N-representability conditions along a potential curve: starting from 8 electrons in 7 orbitals of carbonyl ylide

We compare three geometries.
A. Carbonyl ylide (C₂H₄O, SMILES C=[O+][CH2-], with its heavy atoms numbered from the left). Bond lengths in Å: C1–O, O–C3 1.29; C3–H7 1.07.
B. Carbonyl ylide, with its C3–H7 bond stretched from 1.07 to 1.20 Å. Bond lengths in Å: C1–O, O–C3 1.29.
C. Carbonyl ylide, with its C3–H7 bond stretched from 1.07 to 2.40 Å. Bond lengths in Å: C1–O, O–C3 1.29.

We keep 8 electrons in 7 atom-centred combinations of RHF/6-31G orbitals, and freeze the other 16. They are 1 = sp(O→C3), 2 = sp(C3→O), 3 = sp(C3→H7), 4 = s(H7), 5 = p(C1), 6 = p(O), 7 = p(C3).

H = Σ h_pq E_pq + ½ Σ (pq|rs)(E_pq E_rs − δ_qr E_ps), where E_pq = a_p†a_q + b_p†b_q, and a and b annihilate up and down electrons. Our bounds are for this finite model, defined by these rounded integrals, with h_pq = h_qp, (pq|rs) = (qp|rs) = (rs|pq) and all others zero. Repulsion integrals under 6 were replaced by their mean field. All energies are in millihartree. H leaves out the nuclear repulsion and the frozen electrons' energy, which change with the geometry, so only the gaps can be compared between geometries. Each integral is given at A/B/C.
h11 = −4434/−4417/−4317, h22 = −3587/−3552/−3367, h33 = −3429/−3376/−2978, h44 = −2519/−2441/−1805, h55 = −2253/−2249/−2225, h66 = −3821/−3809/−3737, h77 = −3177/−3143/−2959, h12 = −647/−648/−649, h13 = 8/14/53, h14 = −53/−42/−2, h23 = −168/−169/−123, h24 = −92/−75/−5, h34 = −406/−317/14, h56 = −98/−98/−96, h57 = −46/−45/−36, h67 = −106/−107/−117
(11|11) = 1121/1121/1120, (11|22) = 576/576/577, (11|33) = 416/412/395, (11|44) = 278/266/189, (11|55) = 325/325/324, (11|66) = 837/837/838, (11|77) = 410/410/413, (22|22) = 766/767/770, (22|33) = 642/630/569, (22|44) = 373/349/218, (22|55) = 241/241/240, (22|66) = 447/448/449, (22|77) = 585/586/593, (33|33) = 821/796/636, (33|44) = 504/470/271, (33|55) = 201/200/198, (33|66) = 342/340/332, (33|77) = 602/592/534, (44|44) = 818/787/613, (44|55) = 156/152/122, (44|66) = 246/237/176, (44|77) = 375/353/221, (55|55) = 587/587/589, (55|66) = 348/348/348, (55|77) = 211/211/211, (66|66) = 849/849/851, (66|77) = 348/348/349, (77|77) = 587/588/598
(12|12) = 17/17/17, (16|16) = 95/95/95, (23|23) = 65/63/51, (24|24) = 7/6/0, (26|26) = 6/6/6, (27|27) = 59/59/61, (34|34) = 13/12/7, (37|37) = 72/69/46
(11|12) = 8/8/7, (11|13) = −42/−43/−42, (11|23) = 33/32/22, (11|24) = 18/15/0, (11|34) = −11/−12/−20, (11|56) = −23/−23/−24, (11|57) = 10/10/9, (11|67) = −9/−9/−8, (22|12) = 32/32/33, (22|23) = 25/24/18, (22|24) = 22/18/0, (22|34) = −20/−22/−26, (22|56) = −6/−6/−6, (22|57) = 13/12/10, (33|13) = 19/18/9, (33|23) = 19/20/25, (33|34) = 0/0/−17, (33|57) = 11/10/6, (33|67) = −7/−6/0, (44|13) = 10/10/0, (44|23) = 13/12/6, (44|24) = −30/−23/0, (44|34) = 22/13/−14, (55|13) = −10/−10/−8, (55|24) = 8/7/0, (55|57) = 10/10/9, (66|12) = −6/−6/−6, (66|13) = −31/−32/−30, (66|23) = 26/25/18, (66|24) = 14/12/0, (66|34) = −7/−8/−15, (66|56) = −16/−16/−16, (66|57) = 8/8/7, (66|67) = −16/−16/−15, (77|12) = 8/8/9, (77|13) = 8/8/0, (77|23) = 8/8/7, (77|24) = 11/10/0, (77|34) = −9/−11/−18, (77|57) = 10/10/8
(12|23) = 6/6/0, (12|67) = 6/6/6, (13|23) = −6/−6/0, (15|16) = −8/−8/−8, (16|26) = 7/7/7, (16|27) = 20/20/20, (16|37) = 9/8/6, (26|27) = 10/10/11, (26|37) = 6/6/0, (27|37) = 31/30/21

We want one set of conditions that bounds the energy E of the lowest singlet well at all three geometries. Which are needed where? The variational 2-RDM (two-electron reduced density matrix) lower bound, or bootstrap, is a semidefinite program. Its unknowns are the one- and two-body moments (expectation values), and it minimizes ⟨H⟩ under conditions that the true state meets. The moments that it finds, the minimizer, need not be those of any state. They can be taken real, and averaged over spin rotations and the changes of orbitals' signs that leave H unchanged. We start with the sum rules ⟨N⟩ = 8, ⟨E_pq N⟩ = 8⟨E_pq⟩ and ⟨S²⟩ = 0, and with ⟨O†O⟩ ≥ 0 for every O that removes two electrons (the P condition), adds two (Q) or moves one (G). At each step we try further conditions, going on to larger ones, up to a limit, if none gains much. We shortlist them by their results, and from that list keep the cheapest that lowers the largest gap at least three quarters as much as the best.

For orbital 1, say, n1 = E11, q1 = n1 − 1, S1 is its spin, and s1 projects on single occupation. Numbers are computed in floating point unless they are called proved. Proved bounds are rounded outwards. Unproved energies and gains can be off by 1 in their last digit, as we round them so that they add up. Working uses the printed numbers, an expectation value given without working uses the unrounded moments, and a 0 may be a small number rounded.

The upper bounds come from trial states. Their main configurations are given as the number of electrons in each orbital, with their weights rounded down.
At A, the lowest singlet eigenvector is at −17424.438, with 1111121 15.6%, 2011121 9.8%, 1120121 7.2%, 2011112 5.9%, 1111211 5.4%, 1111112 5.1%.
At B, the lowest singlet eigenvector is at −17162.746, with 1111121 16.2%, 2011121 10.2%, 1120121 6.6%, 2011112 6.1%, 1111211 5.6%, 1111112 5.3%.
At C, the lowest singlet eigenvector is at −15794.826, with 1111121 23.3%, 2011121 15.0%, 1111211 8.6%, 2011112 7.7%, 2011211 7.3%, 1111112 6.7%.

Step 1. P, Q and G leave gaps of 7.769, 8.330 and 15.000.

We look at A. We show a few of the moments, rounded, in units of 10⁻⁴. We mostly pick ones that differ a lot from the trial state's, or that a test below depends on.
moment | meaning | trial state | minimizer
q4q6 | excess electrons in s(H7) times excess electrons in p(O) | −704 | −639
S3·S4 | spin correlation of sp(C3→H7) and s(H7) | −4299 | −4381
S3·S5 | spin correlation of sp(C3→H7) and p(C1) | −193 | −252
S3·S7 | spin correlation of sp(C3→H7) and p(C3) | 226 | 309
S4·S7 | spin correlation of s(H7) and p(C3) | −244 | −308
E32 | an electron from sp(C3→O) to sp(C3→H7) | 0 | −12
E32² | a pair from sp(C3→O) to sp(C3→H7) | −80 | −198
Against the trial state, the minimizer changes the terms of H that move no electrons by −11.98. Among the others, it saves most on moving an electron from sp(C3→O) to sp(C3→H7) (−0.93), then a pair from sp(C3→O) to sp(C3→H7) (−0.76), then a pair from sp(O→C3) to p(O) (−0.62).

To find the numbered tests, we scan thousands of simple inequalities at the minimizer, and pick a few that it breaks, favouring short ones with a large estimated gain.

(1) An odd number of electrons in sp(C3→H7), s(H7) and p(O) leaves a net spin. With Y = q3 + q4 − q6 and T = S3 + S4 − S6, Y + 2Tz is odd, so its square is at least 1, and averaging over rotations gives 3Y² + 4T² ≥ 3.
⟨Y²⟩ = ⟨3 − s3 − s4 − s6 + 2 q3q4 − 2 q3q6 − 2 q4q6⟩ = 30000 − 5849 − 5853 − 4045 + 2(−4141) − 2(675) − 2(−639) = 5899
⟨T²⟩ = ⟨¾ s3 + ¾ s4 + ¾ s6 + 2 S3·S4 − 2 S3·S6 − 2 S4·S6⟩ = ¾(5849) + ¾(5853) + ¾(4045) + 2(−4381) − 2(−62) − 2(72) ≈ 3028
⟨3Y² + 4T² − 3⟩ = 3(5899) + 4(3028) − 30000 = −191, which is impossible. The trial state gives 318. Mixing in 191/509 ≈ 38% of the trial state would repair it, so alone it can close at most that much of the gap.

We look at B.
moment | meaning | trial state | minimizer
S2·S3 | spin correlation of sp(C3→O) and sp(C3→H7) | 66 | 120
S3·S4 | spin correlation of sp(C3→H7) and s(H7) | −4453 | −4539
S3·S5 | spin correlation of sp(C3→H7) and p(C1) | −238 | −309
S3·S7 | spin correlation of sp(C3→H7) and p(C3) | 271 | 368
E32 | an electron from sp(C3→O) to sp(C3→H7) | 116 | 108
Against the trial state, the minimizer changes the terms of H that move no electrons by −12.91. Among the others, it saves most on moving an electron from sp(C3→O) to sp(C3→H7) (−1.05), then a pair from sp(C3→O) to sp(C3→H7) (−0.75), then a pair from sp(O→C3) to p(O) (−0.65).

(2) An odd number of electrons in sp(C3→H7), s(H7) and p(C1) leaves a net spin. With Y = q3 + q4 + q5 and T = S3 + S4 + S5, Y + 2Tz is odd, so 3Y² + 4T² ≥ 3.
⟨Y²⟩ = ⟨3 − s3 − s4 − s5 + 2 q3q4 + 2 q3q5 + 2 q4q5⟩ = 30000 − 6063 − 6073 − 7082 + 2(−3922) + 2(474) + 2(−479) = 2928
⟨T²⟩ = ⟨¾ s3 + ¾ s4 + ¾ s5 + 2 S3·S4 + 2 S3·S5 + 2 S4·S5⟩ = ¾(6063) + ¾(6073) + ¾(7082) + 2(−4539) + 2(−309) + 2(272) = 5261.5
⟨3Y² + 4T² − 3⟩ = 3(2928) + 4(5261.5) − 30000 = −170, which is impossible. The trial state gives 142.

We look at C. The unit is now 10⁻³.
moment | meaning | trial state | minimizer
q3 | excess electrons in sp(C3→H7) | −10 | 33
s5 | p(C1) singly occupied | 701 | 717
S4·S7 | spin correlation of s(H7) and p(C3) | −113 | −150
S6·S7 | spin correlation of p(O) and p(C3) | −146 | −170
E61² | a pair from sp(O→C3) to p(O) | −8 | −17
Against the trial state, the minimizer changes the terms of H that move no electrons by −22.90. Among the others, it saves most on moving a pair from sp(O→C3) to p(O) (−0.81), then an electron from sp(C3→O) to sp(C3→H7) (−0.73), then a pair from sp(C3→O) to p(C3) (−0.65).

(3) An odd number of electrons in p(O) and p(C3) leaves a net spin. With Y = 2 q5 + q6 + q7 − 1 and T = S6 + S7, Y + 2Tz is odd, so 3Y² + 4T² ≥ 3.
⟨Y²⟩ = ⟨7 − 4 q5 − 2 q6 − 2 q7 − 4 s5 − s6 − s7 + 4 q5q6 + 4 q5q7 + 2 q6q7⟩ = 7000 − 4(229) − 2(532) − 2(176) − 4(717) − 417 − 726 + 4(−32) + 4(−35) + 2(−53) = 283
⟨T²⟩ = ⟨¾ s6 + ¾ s7 + 2 S6·S7⟩ = ¾(417) + ¾(726) + 2(−170) ≈ 517
⟨3Y² + 4T² − 3⟩ = 3(283) + 4(517) − 3000 = −83, which is impossible. The trial state gives 54.

(4) X = q3 + q4, the electrons in sp(C3→H7) and s(H7) less 2, takes integer values, so X² ≥ X.
⟨X⟩ = ⟨q3 + q4⟩ = 33 + 28 = 61
⟨X²⟩ = ⟨2 − s3 − s4 + 2 q3q4⟩ = 2000 − 820 − 849 + 2(−151) = 29
⟨½X(X − 1)⟩ = ½(29) − ½(61) = −16, which is impossible. The trial state gives 1.7.

Erdahl's T1 condition is ⟨O†O + OO†⟩ ≥ 0 for any sum O of products of three annihilators. The three-body terms cancel. T2 is like T1, but for products of a creator followed by two annihilators. Braces limit O to some orbitals. Three sets in braces give the orbitals for each of O's three factors. Doublet or quartet limits O to that spin. We can ask that a few orbitals have a positive reduced density matrix, with only the electron numbers and spins that the other orbitals can complete. Its higher moments are new unknowns, shared with any other condition on those orbitals.
A condition's cost is its number of Lagrange multipliers: one for an equation or inequality, and r(r + 1)/2 for each spin block with r rows, which makes 3724 for P, Q and G. Its gain is the rise in the bound when we add it and solve again.
To search for good orbitals for a type of condition, we estimate the gains of many choices at one geometry, solve with up to three of the most promising, and list the best at that geometry. Other candidates may just take the orbitals of a numbered test. In all we solve with 19 conditions, and list 12.
condition | cost | gain at A | gain at B | gain at C | largest gap
(1) alone | 1 | 0.100 | 0.117 | 0.000 | 15.000
(4) for every choice of orbitals | 21 | 0.000 | 0.001 | 0.788 | 14.212
(2) for every choice of orbitals | 35 | 0.141 | 0.126 | 0.117 | 14.883
(1) for every choice of orbitals | 105 | 0.100 | 0.117 | 0.000 | 15.000
density matrix of {3,4,5} | 105 | 0.338 | 0.426 | 2.513 | 12.487
(3) for every choice of orbitals | 105 | 0.065 | 0.095 | 0.158 | 14.842
T1 on {3,5,6,7} | 220 | 0.248 | 0.336 | 2.119 | 12.881
T2 on {1,3,5,6,7}†{3}{4,7} | 265 | 0.894 | 0.952 | 0.236 | 14.764
quartet T1 | 630 | 1.060 | 1.108 | 1.109 | 13.891
T1 on {4,5,6}{3,4,5,6}{3,4,5,7} | 685 | 1.648 | 1.724 | 3.453 | 11.547
T2 on {3,4,5,6,7}†{3,4}{4,7} | 750 | 1.442 | 1.511 | 2.356 | 12.644
density matrix of {2,3,4,7} | 902 | 2.761 | 2.908 | 4.664 | 10.336
We keep the density matrix of {2,3,4,7}, and the gaps become 5.008, 5.422 and 10.336.

Step 2. The largest gap is at C. The unit is now 10⁻⁴.
moment | meaning | trial state | minimizer
q1q6 | excess electrons in sp(O→C3) times excess electrons in p(O) | 1141 | 1043
S1·S3 | spin correlation of sp(O→C3) and sp(C3→H7) | −141 | −300
S2·S3 | spin correlation of sp(C3→O) and sp(C3→H7) | 131 | 291
S2·S6 | spin correlation of sp(C3→O) and p(O) | −92 | −156
E72² | a pair from sp(C3→O) to p(C3) | −120 | −269

(5) An odd number of electrons in sp(O→C3), sp(C3→O) and p(O) leaves a net spin. With Y = q1 + q2 + q6 and T = S1 + S2 + S6, Y + 2Tz is odd, so 3Y² + 4T² ≥ 3.
⟨Y²⟩ = ⟨3 − s1 − s2 − s6 + 2 q1q2 + 2 q1q6 + 2 q2q6⟩ = 30000 − 5127 − 5113 − 4145 + 2(−4849) + 2(1043) + 2(−1112) = 5779
⟨T²⟩ = ⟨¾ s1 + ¾ s2 + ¾ s6 + 2 S1·S2 + 2 S1·S6 + 2 S2·S6⟩ = ¾(5127) + ¾(5113) + ¾(4145) + 2(−3821) + 2(148) + 2(−156) ≈ 3131
⟨3Y² + 4T² − 3⟩ = 3(5779) + 4(3131) − 30000 = −139, which is impossible. The trial state gives 226. So alone it can close at most 139/365 ≈ 38% of the gap.

We solve with 19 conditions, and list 8.
condition | cost | gain at A | gain at B | gain at C | largest gap
(5) alone | 1 | 0.060 | 0.091 | 0.053 | 10.283
density matrix of {1,2,6} | 105 | 0.259 | 0.226 | 0.371 | 9.965
T1 on {5,6}{2,5,7}{2,6,7} | 181 | 0.244 | 0.302 | 0.879 | 9.457
quartet T1 on {1,2,3,4,5,7} | 210 | 0.465 | 0.499 | 0.498 | 9.838
T2 on {3,5,6,7}†{1,2}{1,2,3} | 606 | 0.493 | 0.542 | 0.789 | 9.547
T1 on {5,6,7}{3,4,5,6}{3,4,6,7} | 796 | 0.711 | 0.754 | 1.429 | 8.907
T1 on {1,2,5,6,7} | 875 | 1.077 | 1.106 | 1.702 | 8.634
density matrix of {1,2,3,7} | 902 | 0.786 | 0.926 | 2.337 | 7.999
We keep the density matrix of {1,2,3,7}, and the gaps become 4.222, 4.496 and 7.999.

Step 3. The largest gap is at C.
moment | meaning | trial state | minimizer
S2·S5 | spin correlation of sp(C3→O) and p(C1) | −65 | 14
S4·S6 | spin correlation of s(H7) and p(O) | 91 | 186
S5·S7 | spin correlation of p(C1) and p(C3) | −3666 | −3430
E32 | an electron from sp(C3→O) to sp(C3→H7) | 525 | 560
E61² | a pair from sp(O→C3) to p(O) | −82 | −157

We solve with 22 conditions, and list 10.
condition | cost | gain at A | gain at B | gain at C | largest gap
T2 on {5,6,7}†{3,4}{3,4} | 84 | 0.297 | 0.345 | 0.226 | 7.773
density matrix of {5,6,7} | 105 | 0.470 | 0.547 | 1.473 | 6.526
density matrices of {3,4,5}, {3,4,6}, {3,6,7} and {5,6,7} | 420 | 0.555 | 0.636 | 2.347 | 5.652
quartet T1 | 630 | 0.447 | 0.438 | 0.473 | 7.526
T1 on {2,5,7}{1,5,6,7}{1,5,6,7} | 650 | 0.668 | 0.723 | 1.052 | 6.947
quartet T2 on {3,4,6,7}†{3,5,6,7}{4,5,6,7} | 820 | 0.422 | 0.514 | 0.866 | 7.133
T1 on {1,2,5,6,7} | 875 | 0.829 | 0.854 | 1.230 | 6.769
density matrix of {1,5,6,7} | 902 | 1.061 | 1.139 | 2.460 | 5.539
quartet T2 on {3,4,6,7}†{1,4,5,7}{3,4,5,6,7} | 1596 | 0.372 | 0.430 | 0.731 | 7.268
T2 on {3,5,6,7}†{3,5,7}{3,5,6,7} | 2130 | 0.255 | 0.296 | 0.463 | 7.536
We keep the density matrices of {3,4,5}, {3,4,6}, {3,6,7} and {5,6,7}, and the gaps become 3.667, 3.860 and 5.652.

Step 4. The largest gap is at C.
moment | meaning | trial state | minimizer
S1·S5 | spin correlation of sp(O→C3) and p(C1) | 58 | −9
S2·S5 | spin correlation of sp(C3→O) and p(C1) | −65 | 8
S2·S6 | spin correlation of sp(C3→O) and p(O) | −92 | −170
E32 | an electron from sp(C3→O) to sp(C3→H7) | 525 | 567
E61² | a pair from sp(O→C3) to p(O) | −82 | −160

T2′ extends T2 by letting each of its two squares add its own single annihilators, on any of the same orbitals, to O.
We solve with 21 conditions, and list 11.
condition | cost | gain at A | gain at B | gain at C | largest gap
quartet T1 | 630 | 0.365 | 0.360 | 0.357 | 5.295
T1 on {1,2,5,6,7} | 875 | 0.341 | 0.310 | 0.273 | 5.379
density matrix of {1,2,3,4} | 902 | 0.671 | 0.637 | 0.404 | 5.248
density matrix of {1,5,6,7} | 902 | 0.568 | 0.579 | 0.813 | 4.839
T1 on {1,5,6}{1,2,3,6,7}{2,3,5,6,7} | 2143 | 0.480 | 0.460 | 0.686 | 4.966
T1 on {1,2,3,5,6,7} | 2695 | 0.686 | 0.685 | 0.880 | 4.772
T2′ on {4,5,6,7} | 2928 | 0.027 | 0.046 | 0.265 | 5.387
T2′ on {3,4,5,6,7}†{3,4}{3,4,5,6,7} | 4725 | 0.241 | 0.246 | 0.782 | 4.870
all of T1 | 6958 | 1.537 | 1.513 | 1.627 | 4.025
T2′ on {1,2,5,6,7} | 10455 | 0.978 | 0.946 | 0.938 | 4.714
quartet T2 | 10878 | 1.989 | 2.006 | 1.853 | 3.799
We keep all of T1, and the gaps become 2.130, 2.347 and 4.025.

Step 5. The largest gap is at C.
moment | meaning | trial state | minimizer
S1·S6 | spin correlation of sp(O→C3) and p(O) | 85 | 129
S2·S5 | spin correlation of sp(C3→O) and p(C1) | −65 | −31
S2·S6 | spin correlation of sp(C3→O) and p(O) | −92 | −141
E32 | an electron from sp(C3→O) to sp(C3→H7) | 525 | 552
E61² | a pair from sp(O→C3) to p(O) | −82 | −120

We solve with 5 conditions, and list 3.
condition | cost | gain at A | gain at B | gain at C | largest gap
quartet T1 | 630 | 0.000 | 0.000 | 0.000 | 4.025
density matrix of {4,5,6,7} | 902 | 0.103 | 0.156 | 0.734 | 3.291
T2 on {3,4,5,6,7}†{5,6,7}{3,5,6,7} | 3315 | 0.045 | 0.068 | 0.184 | 3.841
We keep the density matrix of {4,5,6,7}, and the gaps become 2.027, 2.191 and 3.291.

Step 6. The largest gap is at C.
moment | meaning | trial state | minimizer
S1·S5 | spin correlation of sp(O→C3) and p(C1) | 58 | 24
S1·S6 | spin correlation of sp(O→C3) and p(O) | 85 | 135
S2·S6 | spin correlation of sp(C3→O) and p(O) | −92 | −148
E32 | an electron from sp(C3→O) to sp(C3→H7) | 525 | 552
E61² | a pair from sp(O→C3) to p(O) | −82 | −120

We solve with 4 conditions, and list 3.
condition | cost | gain at A | gain at B | gain at C | largest gap
quartet T1 | 630 | 0.000 | 0.000 | 0.000 | 3.291
density matrix of {3,4,5,7} | 902 | 0.029 | 0.033 | 0.503 | 2.788
quartet T2 on {1,2,3,5,6,7}†{1,3,4,5,6,7}{2,3,4,5,6,7} | 8001 | 0.573 | 0.608 | 0.408 | 2.883
We keep the density matrix of {3,4,5,7}, and the gaps become 1.998, 2.158 and 2.788.

The non-parallelity error, the largest gap less the smallest, has gone from 7.231 to 0.790. For comparison, P, Q and G would leave 2.452, 2.695 and 6.091 with all of T1 at a cost of 6958, or 0.174, 0.207 and 1.044 with all of T2′ at a cost of 74781.

For the conditions that we kept, the Lagrange multipliers write H as a constant plus terms with nonnegative expectation values (a sum-of-squares certificate, too long to print). Rounding them and the trial states, checking in exact arithmetic and rounding the result outwards proves −17426.437 ≤ E(A) ≤ −17424.438, −17164.905 ≤ E(B) ≤ −17162.745 and −15797.615 ≤ E(C) ≤ −15794.826.
Evaluating the certificate in the trial state shows where the remaining gap at C is, rounded so as to add up: 0.240 in Q, 0.965 in G, 0.062 in the density matrix of {2,3,4,7}, 0.198 in the density matrix of {1,2,3,7}, 0.002 in the density matrices of {3,4,5}, {3,4,6}, {3,6,7} and {5,6,7}, 0.974 in all of T1, 0.160 in the density matrix of {4,5,6,7} and 0.187 in the density matrix of {3,4,5,7}. The other condition has under 0.001.